The saturation field of the Kondo–Hubbard model on the chain

Spin-½ electrons move on an infinite one-dimensional lattice. Each site i also has a localized spin ½, labelled i′. The bonds are j–(j+1). Each site has two bonds.

  H = −Σ_bonds t T_ij + Σ_sites [U d_i + J_K S_i·S_i′],

with T_ij = Σ_σ (c†_iσ c_jσ + h.c.), n_i = n_i↑ + n_i↓, d_i = n_i↑ n_i↓ and S_i the spin at i. Here t = 1, U = 10 and J_K = 4. There is n = 1 electron per site. A field adds −ω times the total Sᶻ. What is the least ω = ω_c at which the state with all spins up is a ground state?

Bounds are rounded outwards (lower ones down, upper ones up), and Lanczos's values of Δ up. Percentages come from the printed bounds.

A lower bound on ω_c. The polarized state cannot hop, and is an eigenstate of H with energy 1 per site. If one flipped spin changes H by Δ, a dilute gas of them wins for ω < −Δ. Apply S⁻_i − S⁻_i′, summed over the cells R with phase exp(ikR) at k = π. Lanczos's recursion from this state has the diagonal elements −4, 8, 4, 16/3, 628/81 and squared couplings 4, 8, 18, 6. Two vectors give Δ = 2 − √(36 + 4) ≤ −4.3245, and further ones −4.3510, −4.3594 and −4.3600.
A larger basis has every configuration, up to translation, that H reaches in a few steps from a flip within one site. With 26 of them, the lowest Δ is about −4.000 at k = 0, −4.022 at π/6, −4.085 at π/3, −4.174 at π/2, −4.265 at 2π/3, −4.334 at 5π/6 and −4.360 at π. At k = π the proved bounds are:
steps | configurations | ω_c is at least
1 | 4 | 4.3499
2 | 6 | 4.3597
3 | 8 | 4.3600
Going on to 26 configurations adds nothing at this precision.
The flip can also fall apart. A hole at k = π changes H by at most −3.0000, and a distant down electron at k = 0 by at most 7.0000, which together prove nothing.

An upper bound. Spread the terms of one cell of H − ωSᶻ − μ Σ n_i over equivalent places in a cluster operator h. The whole is then a positive sum of symmetric copies of h, so if all spins up is lowest in each, it is an exact ground state. The table has the least ω for which this was proved, with each type of term's total shared equally and with the shares optimized.
row | sites | bonds | equal weights | optimized | excess over 4.36 | seconds
(a) | 0 1 | 1 | 4.726 | 4.726 | 8.4% | <0.1
(b) | 0 1 2 | 2 | 4.625 | 4.421 | 1.4% | 0.2
(c) | 0 1 2 3 | 3 | 4.562 | 4.371 | 0.25% | 0.7

Row (a), with sites numbered from 1 as listed, has bonds 12. At ω = 4.73 and μ = 0.649, take
  h = −T_12 + 4(S_1·S_1′ + S_2·S_2′)/2 + 10(d_1 + d_2)/2 − 0.649(n_1 + n_2)/2 − 4.73(Sᶻ_1 + Sᶻ_2)/2 − 4.73(Sᶻ_1′ + Sᶻ_2′)/2.
All spins up has −4.379. With Sᶻ lower by ½, 1, 3/2, … the lowest levels exceed that by about 0.007, 0.002, 0.64, 0.60, 3.00, 4.73, 7.10, 9.46. So ω_c ≤ 4.73. The table's 4.726 has a separate certificate, not shown, with less rounded coefficients.

Row (b) has bonds 12 23. At ω = 4.43 and μ = 3.818, take
  h = −(T_12 + T_23)/2 + 1.74(S_1·S_1′ + S_3·S_3′)/2 + 2.26 S_2·S_2′ + 0.899(d_1 + d_3)/2 + 9.101 d_2 + 0.338(n_1 + n_3)/2 − 4.156 n_2 − 1.979(Sᶻ_1 + Sᶻ_3)/2 − 2.451 Sᶻ_2 − 1.93(Sᶻ_1′ + Sᶻ_3′)/2 − 2.5 Sᶻ_2′.
All spins up has −7.248. The levels exceed that by about 0.004, 0.003, 0.04, 0.09, 0.34, 0.35, 1.31, 2.20, 3.16, 4.05, 7.83, 8.86. So ω_c ≤ 4.43. The table's 4.421 has a separate certificate.

Row (c) has bonds 12 23 34. At ω = 4.38 and μ = 4.777, take
  h = −0.5(T_12 + T_34)/2 − 0.5 T_23 + 1.141(S_1·S_1′ + S_4·S_4′)/2 + 2.859(S_2·S_2′ + S_3·S_3′)/2 − 0.329(d_1 + d_4)/2 + 10.329(d_2 + d_3)/2 + 0.275(n_1 + n_4)/2 − 5.052(n_2 + n_3)/2 − 1.228(Sᶻ_1 + Sᶻ_4)/2 − 3.152(Sᶻ_2 + Sᶻ_3)/2 − 1.252(Sᶻ_1′ + Sᶻ_4′)/2 − 3.128(Sᶻ_2′ + Sᶻ_3′)/2.
All spins up has −8.157. The levels exceed that by about 0.001, 0.002, 0.009, 0.03, 0.09, 0.11, 0.29, 0.31, 0.91, 1.50, 2.10, 2.69, 5.04, 5.65, 8.13, 8.76. So ω_c ≤ 4.38. The table's 4.371 has a separate certificate.

Row (c) is best, and equal weights reach only 4.562. Result: 4.36 ≤ ω_c ≤ 4.371. So no larger complex can lie more than 0.011 per flip below the best of the trial states. The upper bound comes from the separate certificate for row (c).